An exciton in a cavity of radius 4: a lower bound from the local energy, built term by term

Particles 1 and 2 move with masses 1 and 2 and charges −1 and 1, around a fixed centre. The distances of 1 and 2 from the centre are a and b, and from each other u. Throughout, ∇² stands for Σ∇ᵢ²/mᵢ and ∇f·∇g for Σ∇ᵢf·∇ᵢg/mᵢ, summed over the moving particles. A hard wall confines them to a ≤ 4 and b ≤ 4. E is the ground-state energy. In units with ħ = 1, in which the Coulomb energy of unit charges at unit distance is 1,
  H = −∇²/2 + V, with V = −1/u.
A large variational calculation gives E ≈ −0.125486 (computed). The task is to prove a lower bound without a basis set.

The configurations are |a − b| ≤ u ≤ a + b, with a ≤ 4 and b ≤ 4. The cosines of the triangle's angles at 1, 2 and the centre are c₁ = (a² + u² − b²)/(2au), c₂ = (b² + u² − a²)/(2bu) and c = (a² + b² − u²)/(2ab). The lowest state is unique and has no nodes, so it is a function of a, b and u. With Δ = ∇²,
  |∇a|² = 1, |∇b|² = 1/2, |∇u|² = 3/2, ∇a·∇b = 0, ∇a·∇u = c₁, ∇b·∇u = c₂/2, Δa = 2/a, Δb = 1/b, Δu = 3/u.

The local energy of φ = exp(−S) is
  W = Hφ/φ = V + ΔS/2 − |∇S|²/2.
For any state ψ of this form, integration by parts gives ⟨ψ|H − W|ψ⟩ = ∫|∇ψ − ψ∇φ/φ|²/2 ≥ 0, so E ≥ inf W (Barta's inequality). Here S must be finite inside the region. It may have cusps, but no kink across a surface, which would add a delta function to W. W is concave in the coefficients of S, so optimizing them is a convex problem with one constraint for each configuration, and only a few constraints are active. Adding a multiple of f to S changes W at the rate Δf/2 − ∇S·∇f. It can raise the best bound by at most its coefficient times the sum of these rates, weighted by the active constraints' Lagrange multipliers. Limits are for ε → 0⁺. Where W diverges, the constraint is that its leading coefficient is not negative, and the rates are those of that coefficient. The rates use the printed coefficients. Multipliers and optimized values are only computed. The multipliers add up to 1, apart from those where W diverges, and negligible ones are left out. “Proved” means that W ≥ the bound, with its denominators cleared, was verified rigorously for all configurations by Bernstein subdivision. Proved bounds are rounded down, and the gaps and their percentages come from the bounds and E as printed.

Start with S = αu + β ln(16 − a²) + γ ln(16 − b²), for which
  W = (3α − 2)/(2u) − 3α²/4 − 3β/(16 − a²) + 2αβac₁/(16 − a²) − 2(β² + β)a²/(16 − a²)² − 3γ/(2(16 − b²)) + αγbc₂/(16 − b²) − (γ² + γ)b²/(16 − b²)².
With γ = −0.4, β = −0.4 and α = 0.67, E ≥ −0.311 is proved, which leaves a gap of 0.19 to the computed E.
At the optimum, the active constraints are:
  (1) a = 2.54, b = 2.54, u = 5.08 (in line on opposite sides of the centre): multiplier 1
  (2) a = ε, b = ε, u = ε (both at the centre, 60° apart as seen from the centre): εW → 3α/2 − 1, multiplier 0.66
Constraint (1) lies on a = b, u = 2b, where
  W = (3α − 2)/(4b) − 3(2β + γ)/(2(16 − b²)) − (2β + γ)b²/(16 − b²)² − (α − 2βb/(16 − b²))²/2 − (α − 2γb/(16 − b²))²/4.

Each new term comes from a scan of simple ones, with constants sized from the variational wave function. Every candidate in turn is added, with all the coefficients roughly optimized, and one is picked by how much of the gap it closes, with a penalty for a long Δf. The other candidates shown are sampled afterwards, favouring those that gain, but leaving out any that beat it or nearly tie. Pairs of the candidates shown are tried too, though some may be skipped. A pair is kept only if it looks clearly better than those tried that include the term picked and have no tiny coefficient. The search also tries dropping a term that it added earlier, or changing any constant in it. These tries are reported only when they are adopted.

Round 1. About 200 candidates are tried for a term δf, including these:
  f = ln(5 + a − b + u), Δf = 2/(a(5 + a − b + u)) − 1/(b(5 + a − b + u)) + 3/(u(5 + a − b + u)) − (3 + 2c₁ − c₂)/(5 + a − b + u)². It makes εW → −δ/18 at a = 2 + ε, b = ε, u = 2, and εW → δ/5 at a = ε, b = 2 + ε, u = 2, so δ = 0.
  f = (a − b)²/(10 + a + b)³, Δf = 4(a − b)/(a(10 + a + b)³) − 2(a − b)/(b(10 + a + b)³) + 3/(10 + a + b)³ − 6(a − b)²/(a(10 + a + b)⁴) − 3(a − b)²/(b(10 + a + b)⁴) − 6(a − b)/(10 + a + b)⁴ + 18(a − b)²/(10 + a + b)⁵. It makes εW → −5δ/3456 at a = 2 + ε, b = ε, u = 2, so δ ≤ 0.
  f = ln(3 + (b − u)²), Δf = 2(b − u)/(b(3 + (b − u)²)) − 6(b − u)/(u(3 + (b − u)²)) + 2(2 − c₂)/(3 + (b − u)²) + 4(b − u)²(c₂ − 2)/(3 + (b − u)²)². It makes εW → −2δ/7 at a = 2 + ε, b = ε, u = 2, so δ ≤ 0.
  f = u², Δf = 9.
With all the coefficients optimized again:
  f | rates at (1), (2) | weighted sum | best δ | bound
  (a − b)²/(10 + a + b)³ | 0.00044, 0 | 0.00044 | no gain (meaning under about 1% of what is left to gain)
  ln(3 + (b − u)²) | −0.46, 0 | −0.46 | −0.060 | −0.285
  u² | −9.0, 0 | −9 | −0.019 | −0.212
Keep u², so that S = αu + β ln(16 − a²) + γ ln(16 − b²) + δu².
With δ = −0.02, γ = −0.94, β = −0.74 and α = 0.67, E ≥ −0.214 is proved, which leaves a gap of 0.089.
At the optimum, the active constraints are:
  (1) a = 2.3, b = 0.6, u = 1.7 (in line on the same side of the centre): multiplier 0.93
  (2) a = 0.8, b = 3.63, u = 2.83 (in line on the same side of the centre): multiplier 0.07
  (3) a = ε, b = ε, u = ε (both at the centre, 60° apart as seen from the centre): εW → 3α/2 − 1, multiplier 0.25
Constraint (1) lies on a = b + ℓ, u = ℓ for some ℓ, where
  W = (3α − 2)/(2ℓ) + 9δ/2 − 3γ/(2(16 − b²)) − γb²/(16 − b²)² − 3β/((4 + b + ℓ)(4 − b − ℓ)) − 2β(b + ℓ)²/((4 + b + ℓ)²(4 − b − ℓ)²) − (α + 2δℓ − 2β(b + ℓ)/((4 + b + ℓ)(4 − b − ℓ)))²/2 − (α + 2δℓ + 2γb/(16 − b²))²/4.

Round 2. About 190 candidates are tried for a term ηf, including these:
  f = ln(10 + b²), Δf = 3/(10 + b²) − 2b²/(10 + b²)².
  f = a²b², Δf = 3a² + 6b².
  f = au/(a + b + u), Δf = (a⁴ + 6a³b − 2a³u + 7a²b² − a²u² − 4ab²u − 2b⁴ + 6b²u² + 4bu³)/(2abu(a + b + u)²). It makes εW → −η/8 at a = 2 + ε, b = ε, u = 2, and εW → η/2 at a = ε, b = 2 + ε, u = 2, so η = 0.
  f = (a² − b²)²/(0.5 + u), Δf = 6(a² − b²)/(0.5 + u) + 8a²/(0.5 + u) + 4b²/(0.5 + u) − 3(a² − b²)²/(u(0.5 + u)²) − 8ac₁(a² − b²)/(0.5 + u)² + 4bc₂(a² − b²)/(0.5 + u)² + 3(a² − b²)²/(0.5 + u)³.
  f = ab/(20 + a + b + u), Δf = a/(b(20 + a + b + u)) + 2b/(a(20 + a + b + u)) − a(2 + c₂)/(20 + a + b + u)² − 3ab/(u(20 + a + b + u)²) − 2b(2 + c₁)/(20 + a + b + u)² + 2ab(3 + 2c₁ + c₂)/(20 + a + b + u)³. It makes εW → η/24 at a = 2 + ε, b = ε, u = 2, so η ≥ 0.
One more from the sample is left out, because its weighted sum of rates is unreliable.
With all the coefficients optimized again:
  f | rates at (1), (2), (3) | weighted sum | best η | bound
  ln(10 + b²) | 0.17, −0.43, 0 | 0.13 | 0.30 | −0.189
  a²b² | 9.2, 44, 0 | 12 | 0.0014 | −0.200
  (a² − b²)²/(0.5 + u) | −9.4, −75, 0 | −14 | −0.0033 | −0.193
  ab/(20 + a + b + u) | 0.089, 0.19, 0 | 0.096 | 0.43 | −0.199
Keep ln(10 + b²), so that S = αu + β ln(16 − a²) + γ ln(16 − b²) + δu² + η ln(10 + b²).
With η = 0.3, δ = −0.026, γ = −0.84, β = −0.8 and α = 0.67, E ≥ −0.191 is proved, which leaves a gap of 0.066.
At the optimum, the active constraints are:
  (1) a = 2.78, b = 1.67, u = 1.11 (in line on the same side of the centre): multiplier 0.54
  (2) a = 0.35, b = 3.05, u = 2.7 (in line on the same side of the centre): multiplier 0.46
  (3) a = ε, b = ε, u = ε (both at the centre, 60° apart as seen from the centre): εW → 3α/2 − 1, multiplier 0.17

Round 3. About 190 candidates are tried for a term ζf, including these:
  f = ln(3 + b² + u²), Δf = 2(18 + a² + 4b² + 2u²)/(3 + b² + u²)².
  f = a²b².
  f = (a² − b²)²/(0.5 + u).
  f = ab/(10 + a + b), Δf = a/(b(10 + a + b)) + 2b/(a(10 + a + b)) − 2a/(10 + a + b)² − 4b/(10 + a + b)² + 3ab/(10 + a + b)³. It makes εW → ζ/12 at a = 2 + ε, b = ε, u = 2, so ζ ≥ 0.
  f = abu, Δf = 3ab/u + au/b + 2bu/a + ac₂ + 2bc₁. It makes εW → 2ζ at a = 2 + ε, b = ε, u = 2, so ζ ≥ 0.
With all the coefficients optimized again:
  f | rates at (1), (2), (3) | weighted sum | best ζ | bound
  ln(3 + b² + u²) | 0.46, −0.36, 0 | 0.083 | 0.016 | −0.188
  a²b² | 6.3, 31, 0 | 18 | 0.0016 | −0.176
  (a² − b²)²/(0.5 + u) | −30, −27, 0 | −29 | −0.0022 | −0.158
  ab/(10 + a + b) | −0.0078, 0.71, 0 | 0.32 | 0.18 | −0.178
  abu | 0.42, 24, 0 | 11 | 0.0045 | −0.178
Keep (a² − b²)²/(0.5 + u), so that S = αu + β ln(16 − a²) + γ ln(16 − b²) + δu² + η ln(10 + b²) + ζ(a² − b²)²/(0.5 + u).
With ζ = −0.002, η = 0.4, δ = −0.03, γ = −0.96, β = −0.965 and α = 0.671, E ≥ −0.159 is proved, which leaves a gap of 0.034.
At the optimum, the active constraints are:
  (1) a = 0.93, b = 1.64, u = 2.46 (145° apart as seen from the centre): multiplier 0.76
  (2) a = 2, b = 1.81, u = 0.49 (14° apart as seen from the centre): multiplier 0.21
  (3) a = 3.74, b = 2.84, u = 0.9 (in line on the same side of the centre): multiplier 0.02
  (4) a = 1.1, b = 3.77, u = 2.67 (in line on the same side of the centre): multiplier 0.01

Round 4. About 190 candidates are tried for a term κf, including these:
  f = abu. It makes εW → 2κ at a = 2 + ε, b = ε, u = 2, so κ ≥ 0.
  f = ln(0.5 + a − b + u), Δf = 2/(a(0.5 + a − b + u)) − 1/(b(0.5 + a − b + u)) + 3/(u(0.5 + a − b + u)) − (3 + 2c₁ − c₂)/(0.5 + a − b + u)². It makes εW → −κ/9 at a = 2 + ε, b = ε, u = 2, and εW → 2κ at a = ε, b = 2 + ε, u = 2, so κ = 0.
  f = (u − a)²/(2 + b)², Δf = −4(u − a)/(a(2 + b)²) + 6(u − a)/(u(2 + b)²) + (5 − 4c₁)/(2 + b)² − 2(u − a)²/(b(2 + b)³) − 4c₂(u − a)/(2 + b)³ + 3(u − a)²/(2 + b)⁴. It makes εW → −κ/4 at a = ε, b = 2 + ε, u = 2, so κ ≤ 0.
  f = (u − a)²/(10 + a + u)³, Δf = −4(u − a)/(a(10 + a + u)³) + 6(u − a)/(u(10 + a + u)³) + (5 − 4c₁)/(10 + a + u)³ − 6(u − a)²/(a(10 + a + u)⁴) − 9(u − a)²/(u(10 + a + u)⁴) − 6(u − a)/(10 + a + u)⁴ + 6(5 + 4c₁)(u − a)²/(10 + a + u)⁵. It makes εW → −5κ/1728 at a = ε, b = 2 + ε, u = 2, so κ ≤ 0.
  f = a²u, Δf = 3a²/u + 6u + 4ac₁.
  f = ln(5 + a − b + u). It makes εW → −κ/18 at a = 2 + ε, b = ε, u = 2, and εW → κ/5 at a = ε, b = 2 + ε, u = 2, so κ = 0.
  f = (b − u)²/(2 + a)², Δf = 2(b − u)/(b(2 + a)²) − 6(b − u)/(u(2 + a)²) + 2(2 − c₂)/(2 + a)² − 4(b − u)²/(a(2 + a)³) + 8c₁(b − u)/(2 + a)³ + 6(b − u)²/(2 + a)⁴. It makes εW → −κ/8 at a = 2 + ε, b = ε, u = 2, so κ ≤ 0.
With all the coefficients optimized again:
  f | rates at (1), (2), (3), (4) | weighted sum | best κ | bound
  abu | 2.9, 7.9, −33, −5.5 | 3.1 | 0.0021 | −0.155
  (u − a)²/(2 + b)² | −0.19, −0.35, −0.38, −0.14 | −0.23 | −0.017 | −0.156
  (u − a)²/(10 + a + u)³ | −0.00091, −0.0027, 0.0012, −0.0023 | −0.0013 | −2.8 | −0.156
  a²u | 5.9, 10, −50, 5.4 | 5.6 | 0.0034 | −0.150
  (b − u)²/(2 + a)² | −0.063, −0.092, 0.57, −0.12 | −0.057 | no gain
Keep a²u, so that S = αu + β ln(16 − a²) + γ ln(16 − b²) + δu² + η ln(10 + b²) + ζ(a² − b²)²/(0.5 + u) + κa²u.
With κ = 0.003, ζ = −0.002, η = 0.5, δ = −0.03, γ = −0.94, β = −0.923 and α = 0.6667, E ≥ −0.151 is proved, which leaves a gap of 0.026.

So far, S = 0.6667u − 0.923 ln(16 − a²) − 0.94 ln(16 − b²) − 0.03u² + 0.5 ln(10 + b²) − 0.002(a² − b²)²/(0.5 + u) + 0.003a²u
gives E ≥ −0.151. The gap is 14% of the first one. Optimized, all the terms give −0.150, and leaving out one that was added earlier would give:
  without u²: −0.289
  without ln(10 + b²): −0.186
  without (a² − b²)²/(0.5 + u): −0.183

The search went further. Those steps are left out, as each gained little or was not proved, but they did lead to a better bound. The best one proved is E ≥ −0.148, which leaves a gap of 0.023, and comes from
  S = 0.667u − 0.936 ln(16 − a²) − 0.94 ln(16 − b²) − 0.031u² + 0.7 ln(10 + b²) − 0.0022(a² − b²)²/(0.5 + u) + 0.003a²u − 0.09 ln(3 + b²).